A strict-correlation bound on the ground state of two electrons hopping on 9 sites of a face-centred cubic lattice

A finite lattice model has two spin-polarized electrons, at most one per site. With coordinates in units of 1/√2, the sites are A (3,0,0), B (0,1,0), C (2,1,0), D (2,0,1), E (1,1,1), F (3,1,1), G (0,2,1), H (2,2,1), J (2,1,2). The Coulomb pair energy 36/r is rounded to w = 36, 25, 21, 18, 16, 14 at squared distances r² = 1, 2, 3, 4, 5, 7. An attraction −w to G (−50 on the site itself) gives the rounded site energies v = A −14, B −36, C −21, D −18, E −36, F −16, G −50, H −25, J −21. With n_i counting the particles on site i, the Hamiltonian is Ĥ = T + Σ v_i n_i + W, where W is the total repulsion and T hops with amplitude −t = −5 along the bonds AC, AD, AF, BE, BG, CD, CE, CF, CH, DE, DF, DJ, EG, EH, EJ, FH, FJ, HJ. E₀ is its lowest eigenvalue.

Bounds are rounded outwards (lower ones down, upper ones up). Gaps come from the printed numbers.

The pair energies are
   B  C  D  E  F  G  H  J
A 16 36 36 21 36 14 21 21
B    25 21 36 16 36 21 18
C       36 36 36 21 36 25
D          36 36 18 25 36
E             25 36 36 36
F                16 36 36
G                   25 21
H                      36

Upper bounds. Without hopping, a best configuration (list of occupied sites) is AG, with repulsion 14 and site energy −64, so E₀ ≤ −50. A trial vector from diagonalizing 36 states gives E₀ ≤ −74.595, with ⟨n⟩ = A 0.09, B 0.10, C 0.17, D 0.17, E 0.15, F 0.19, G 0.86, H 0.13, J 0.13 (rounding makes them total 1.99). Gaps are relative to the 24.595 that hopping gains.

Lower bounds. For any potential u, Ĥ = (T + Σ (v_i + u_i) n_i) + (W − Σ u_i n_i). The first part describes free fermions, and is at least the sum of its lowest filled levels, which are rounded down here. The second is classical, and is at least its minimum over the 36 configurations.
1. Take u = 0. The filled levels sum to −54.635 − 44.342 = −98.977. The classical minimum is 14, at AG. So E₀ ≥ −84.977 (gap 42%).
2. Take u = −v, which leaves bare hopping. The filled levels sum to −22.272 − 9.250 = −31.522. The classical minimum is 14 − 64 = −50, at AG (tied with BG, CG, DG, EG, FG, GH and GJ). So E₀ ≥ −81.522 (gap 28%).
3. Take the mean field of the trial occupations, Σ_{j≠i} w_ij ⟨n_j⟩, rounded and shifted: u = (15, 28, 24, 21, 37, 18, 0, 27, 23). The filled levels sum to −51.212 − 19.812 = −71.024. The classical minimum is 21 − 55 = −34, at BH. So E₀ ≥ −105.024 (gap 124%).
4. Maximize over u, which is Kohn–Sham theory with the strictly correlated functional, and round: u = (0, 12, 7, 4, 22, 2, 15, 10, 7). The filled levels sum to −39.745 − 34.666 = −74.411. The classical minimum is 21 − 22 = −1, at AE (tied with AG, BH, BJ, CG, DG, EG, FG and GJ). So E₀ ≥ −75.411 (gap 3.3%).

Before u is rounded, mixtures of the free ground states and of the classical minima share one density, A 0.09, B 0.15, C 0.18, D 0.18, E 0.16, F 0.19, G 0.80, H 0.14, J 0.12 (uncertified; rounding makes them total 2.01). The determinant of the filled levels is itself a trial state, with energy at most −74.3. The gap of 0.816 has two sources: the trial vector lies 0.156 above step 4's sum of levels and 0.660 above its classical minimum. Eight of the vector's likeliest configurations are
configuration | repulsion W | Σu | W − Σu above its minimum | probability
FG | 16 | 17 | 0 | 0.158
CG | 21 | 22 | 0 | 0.152
DG | 18 | 19 | 0 | 0.151
GH | 25 | 25 | 1 | 0.112
GJ | 21 | 22 | 0 | 0.110
EG | 36 | 37 | 0 | 0.105
AG | 14 | 15 | 0 | 0.074
BF | 16 | 14 | 3 | 0.020

Changing the hopping, with u optimized anew and each gap relative to that hopping's gain:
t | E₀ ≥, with u = 0 | E₀ ≥, best u | E₀ ≤ | gap
1 | −73.2 | −54.591 | −54.504 | 1.9%
2 | −74.9 | −59.496 | −59.221 | 3.0%
5 | −85.0 | −75.411 | −74.595 | 3.3%
8 | −100.7 | −92.74 | −91.35 | 3.4%
20 | −173.0 | −165.88 | −163.52 | 2.1%
80 | −549.2 | −542.46 | −539.07 | 0.69%